Building a superpotential for a Cornell potential with a Gaussian contact term for bottomonium, one function at a time

In the continuum in three dimensions, H = −0.2∇² + V(r), in GeV and GeV⁻¹, for two quarks of mass 5, with V(r) = −0.5/r + 0.18r − 0.6e^(−r²). Bound the lowest level E with ℓ = 0 and with ℓ = 1 by factorizing H. Errors are relative to the kinetic energy.

Bounds are rounded outwards (lower ones down, upper ones up). Errors come from the printed numbers, unless stated otherwise.

For ℓ = 0 and any φ(r), let A = d/dr − 1/r + φ. On reduced radial functions H = 0.2A†A + L, where L = V + 0.2(φ′ + 2φ/r − φ²), so E ≥ inf L (Barta), as A†A ≥ 0. If the solution of Au = 0 has a finite norm and energy, it gives the upper bound ⟨L⟩. Maximizing inf L is a convex problem. Of 32 candidate terms, each step adds the one that does best and can be rounded and proved in interval arithmetic, with near ties going to the shorter formula. A few of the others, picked by rank, are compared with it, using unrounded and uncertified optima. The tables give each step's bounds, L at a few radii, and the time to round and prove the lower bound. Errors are measured from the middle of the node count's interval.

1. Alone, a constant leaves an error of 23%. Using √(2 + r) instead would make it about the same, and using 1/(2 + r) instead would make it 1.9 times as large. With φ = 1.8, L = 0.22/r − 0.648 + 0.18r − 0.6e^(−r²) ≥ −0.593, tightest at r ≈ 0.57. Here u = r exp(−1.8r).
2. Adding r/(4 + r²) removes 93% of the error. That gain would be 96% as large with r e^(−0.25r²), 84% with 1/(2 + r) and under 1% with 1/r. With φ = 1.25 + 3.7r/(4 + r²), L = −0.3125 + 0.18r + 2.22/(4 + r²) − 1.85r/(4 + r²) − 4.218r²/(4 + r²)² − 0.6e^(−r²) ≥ −0.451, tightest at r ≈ 0.76. Here u = r (4 + r²)^(−1.85) exp(−1.25r).
3. Adding r/(0.25 + r²) removes 89% of the error. That gain would be 99% as large with r e^(−0.5r), 81% with 1/√r and 37% with √(2 + r). With φ = 1.25 + 3.83r/(4 + r²) − 0.0343r/(0.25 + r²), L = −0.3125 + 0.18r − 0.02058/(0.25 + r²) + 0.01715r/(0.25 + r²) + 2.298/(4 + r²) − 1.915r/(4 + r²) + 0.013484702r²/(0.25 + r²)² + 0.0525476r²/((0.25 + r²)(4 + r²)) − 4.46578r²/(4 + r²)² − 0.6e^(−r²) ≥ −0.4413, tightest at r ≈ 0.25 and 0.78.

A validated node count gives −0.4400745 < E < −0.4400744, with a kinetic energy near 0.672.
step | lower | error | upper | error | L(0.1) | L(0.37) | L(0.71) | L(1.2) | L(2) | time
1 | −0.593 | 23% | −0.427 | 1.9% | 0.976 | −0.510 | −0.573 | −0.391 | −0.189 | 9 ms
2 | −0.451 | 1.6% | −0.43995 | 0.019% | −0.384 | −0.432 | −0.451 | −0.444 | −0.412 | 30 ms
3 | −0.4413 | 0.18% | −0.440014 | 0.0090% | −0.4361 | −0.4406 | −0.4412 | −0.4409 | −0.4217 | 60 ms

Refitting without one term multiplies the final unrounded error by ∞ (a constant), 130 (r/(4 + r²)) and 9.9 (r/(0.25 + r²)).

For ℓ = 1, L = V + 0.2(φ′ + 4φ/r − φ²).

1. Alone, √(5 + r) leaves an error of 6.0%. Using a constant instead would make it 1.9 times as large, and using 1/(5 + r) instead would make it 3.9 times as large. With φ = 0.62√(5 + r), L = −0.5/r − 0.3844 + 0.10312r + 0.496√(5 + r)/r + 0.062/√(5 + r) − 0.6e^(−r²) ≥ 0.234, tightest at r ≈ 1.1. Here u = r² exp(−31(5 + r)^(3/2)/75).
2. Adding r/√(1 + r²) removes 66% of the error. That gain would be 95% as large with e^(−2r). With φ = 0.3√(5 + r) + 0.892r/√(1 + r²), L = −0.5/r − 0.09 + 0.162r + 0.24√(5 + r)/r − 0.10704r√(5 + r)/√(1 + r²) + 0.03/√(5 + r) + 0.892/√(1 + r²) − 0.1591328r²/(1 + r²) − 0.1784r²/(1 + r²)^(3/2) − 0.6e^(−r²) ≥ 0.2516, tightest at r ≈ 0.86 and 2.4. Here u = r² exp(−0.2(5 + r)^(3/2) − 0.892√(1 + r²)).
3. Adding r e^(−4r²) removes 39% of the error. That gain would be 67% as large with e^(−r). With φ = 0.35√(5 + r) + 0.732r/√(1 + r²) − 0.4r e^(−4r²), φ′ = 0.175/√(5 + r) + 0.732/(1 + r²)^(3/2) + 0.4(8r² − 1)e^(−4r²) and L ≥ 0.2552, tightest at r ≈ 1.1 and 2.3.

A validated node count gives 0.260837 < E < 0.260838, with a kinetic energy near 0.451.
step | lower | error | upper | error | L(0.4) | L(0.95) | L(1.5) | L(2.3) | L(4) | time
1 | 0.234 | 6.0% | 0.2649 | 0.90% | 0.804 | 0.243 | 0.241 | 0.238 | 0.296 | 20 ms
2 | 0.2516 | 2.0% | 0.26099 | 0.034% | 0.3117 | 0.2528 | 0.2652 | 0.2520 | 0.3373 | 50 ms
3 | 0.2552 | 1.3% | 0.26101 | 0.038% | 0.2561 | 0.2566 | 0.2622 | 0.2553 | 0.3412 | 80 ms

At step 2 the dual optimum (uncertified), the lowest-energy distribution that these terms can't rule out, puts probabilities 0.435 and 0.565 at r ≈ 0.847 and 2.36. Its ⟨r⟩ ≈ 1.70 and ⟨V⟩ ≈ −0.199 compare with the true 1.61 and −0.190.

These factorizations alone put the excitation energy between 0.6952 and 0.7023.